Consistent marginals for the spin-3/2 XXZ chain with single-ion anisotropy and a field along z

Each site n ∈ ℤ has a spin Sₙ of length 3/2 (ħ = 1), and

H = Σₙ [SˣₙSˣₙ₊₁ + SʸₙSʸₙ₊₁ + 0.5 SᶻₙSᶻₙ₊₁ + 0.25 (Sᶻₙ)² − 1.5 Sᶻₙ].

Bound the ground-state energy per site, e, by requiring a cluster's density matrix to look translation invariant.

Gaps and percentages come from the printed, rounded numbers, unless stated otherwise.

On S₁S₂S₃, sharing each term equally among its copies gives

K = (1/2) (Sˣ₁Sˣ₂ + Sʸ₁Sʸ₂ + Sˣ₂Sˣ₃ + Sʸ₂Sʸ₃) + (1/4) (Sᶻ₁Sᶻ₂ + Sᶻ₂Sᶻ₃) + (1/12) [(Sᶻ₁)² + (Sᶻ₂)² + (Sᶻ₃)²] − (1/2) (Sᶻ₁ + Sᶻ₂ + Sᶻ₃),

whose translates add up to H. The lowest sectors of K begin at −2.814 for total Sᶻ = ½ (12 states), −2.999 for 3/2 (10) and −2.689 for 5/2 (6). So e ≥ −2.999 (bounds are verified and rounded outwards). Averaged over translations, the true state has the same reduced density matrix (marginal) on S₁S₂ and S₂S₃, and minimizing ⟨K⟩ under that condition raises the bound to −2.834. To see what matters, each row below requires one more operator to have the same mean on all its copies in the cluster. Each was picked for its gain and simplicity, from up to 13 tried at that step. Any last rows that gained almost nothing are left out.

operator | copies' means in the previous optimal density matrix | e ≥ | part of the full gain so far
Sᶻₙ | 0.76, −0.03, 0.76 | −2.864 | 82%
(Sᶻₙ)² | 0.74, 0.92, 0.74 | −2.836 | 99%

The multipliers of these conditions add terms that cancel between translates. Rounded, they give the certificate

K′ = 0.5 (Sˣ₁Sˣ₂ + Sʸ₁Sʸ₂) + 0.5 (Sˣ₂Sˣ₃ + Sʸ₂Sʸ₃) + 0.25 Sᶻ₁Sᶻ₂ + 0.25 Sᶻ₂Sᶻ₃ − 0.05 (Sᶻ₁)² + 0.35 (Sᶻ₂)² − 0.05 (Sᶻ₃)² − 0.25 Sᶻ₁ − Sᶻ₂ − 0.25 Sᶻ₃.

The lowest sectors of K′ begin at −2.664 for total Sᶻ = −½, −2.835 for ½ and −2.8363 for 3/2. So e ≥ −2.837. The last row's −2.836 uses the multipliers before rounding, and the full −2.834 uses all the conditions, in separate certificates.

On S₁…S₄, equal shares give −2.873, and equal marginals on S₁S₂S₃ and S₂S₃S₄ give −2.760.

operator | copies' means in the previous optimal density matrix | e ≥ | part of the full gain so far | lost if only this row is dropped (from unrounded values)
Sᶻₙ | 0.75, 0.25, 0.25, 0.75 | −2.796 | 68% | 77%
SˣₙSˣₙ₊₁ + SʸₙSʸₙ₊₁ | −2.36, −2.14, −2.36 | −2.776 | 86% | 20%
(Sᶻₙ)² | 0.69, 0.84, 0.84, 0.69 | −2.763 | 97% | 11%

Rounded, the multipliers of these conditions give

K″ = 0.25 (Sˣ₁Sˣ₂ + Sʸ₁Sʸ₂) + 0.5 (Sˣ₂Sˣ₃ + Sʸ₂Sʸ₃) + 0.25 (Sˣ₃Sˣ₄ + Sʸ₃Sʸ₄) + 0.15 Sᶻ₁Sᶻ₂ + 0.2 Sᶻ₂Sᶻ₃ + 0.15 Sᶻ₃Sᶻ₄ + 0.125 (Sᶻ₂)² + 0.125 (Sᶻ₃)² − 0.15 Sᶻ₁ − 0.6 Sᶻ₂ − 0.6 Sᶻ₃ − 0.15 Sᶻ₄.

The lowest sectors of K″ begin at −2.661 for total Sᶻ = 0, −2.7682 for 1 and −2.762 for 2. So e ≥ −2.769. The last row's −2.763 uses the multipliers before rounding, and the full −2.760 uses all the conditions, in separate certificates.

Matrix-product states of bond dimension χ give e ≤ −2.641 (χ = 2), −2.668 (χ = 4) and −2.674 (χ = 8 to 32). The best product state found has −2.406, so the correlation energy is about 0.268. The table's three lower bounds impose no condition, equal means for the terms of H, and equal marginals. The gap from the third to −2.674 is given relative to the correlation energy.

cluster | states | no condition | terms of H | marginals | gap | time
S₁S₂ | 16 | −3.141 | −3.141 | −3.141 | 174% | 0.04 s
S₁S₂S₃ | 64 | −2.999 | −2.836 | −2.834 | 60% | 0.07 s
S₁…S₄ | 256 | −2.873 | −2.763 | −2.760 | 32% | 0.3 s

Hence −2.760 ≤ e ≤ −2.674. The lower bound comes from the marginals on S₁…S₄, by a separate certificate that is not printed. On S₁…S₄, operators outside H close 3% of the gap left at −2.763.

uncertified mean | optimum on 3 spins | on 4 | trial state
SˣₙSˣₙ₊₁ + SʸₙSʸₙ₊₁ | −2.311 | −2.295 | −2.226
SᶻₙSᶻₙ₊₁ | −0.103 | −0.135 | −0.103
(Sᶻₙ)² | 0.806 | 0.788 | 0.802
Sᶻₙ | 0.448 | 0.396 | 0.398

The optimum has entropy 0.62 bits on S₁S₂S₃ but 1.72 on S₁S₂, a drop that no translation-invariant state can have. On S₁…S₄ the drop is 0.82 bits.

With coefficient g on O = Sᶻₙ, equal marginals within S₁…S₄ and freshly optimized trial states with χ ≤ 16 give:

g | e ≥ | e ≤ | product state | gap | ⟨O⟩ at the optimum | in the trial state
−0.375 | −2.490 | −2.396 | −2.091 | 31% | 0.078 | 0.098
−0.75 | −2.549 | −2.451 | −2.154 | 33% | 0.239 | 0.197
−1.5 | −2.760 | −2.674 | −2.406 | 32% | 0.396 | 0.398
−2.25 | −3.130 | −3.050 | −2.827 | 36% | 0.564 | 0.605
−3 | −3.661 | −3.582 | −3.416 | 48% | 0.750 | 0.816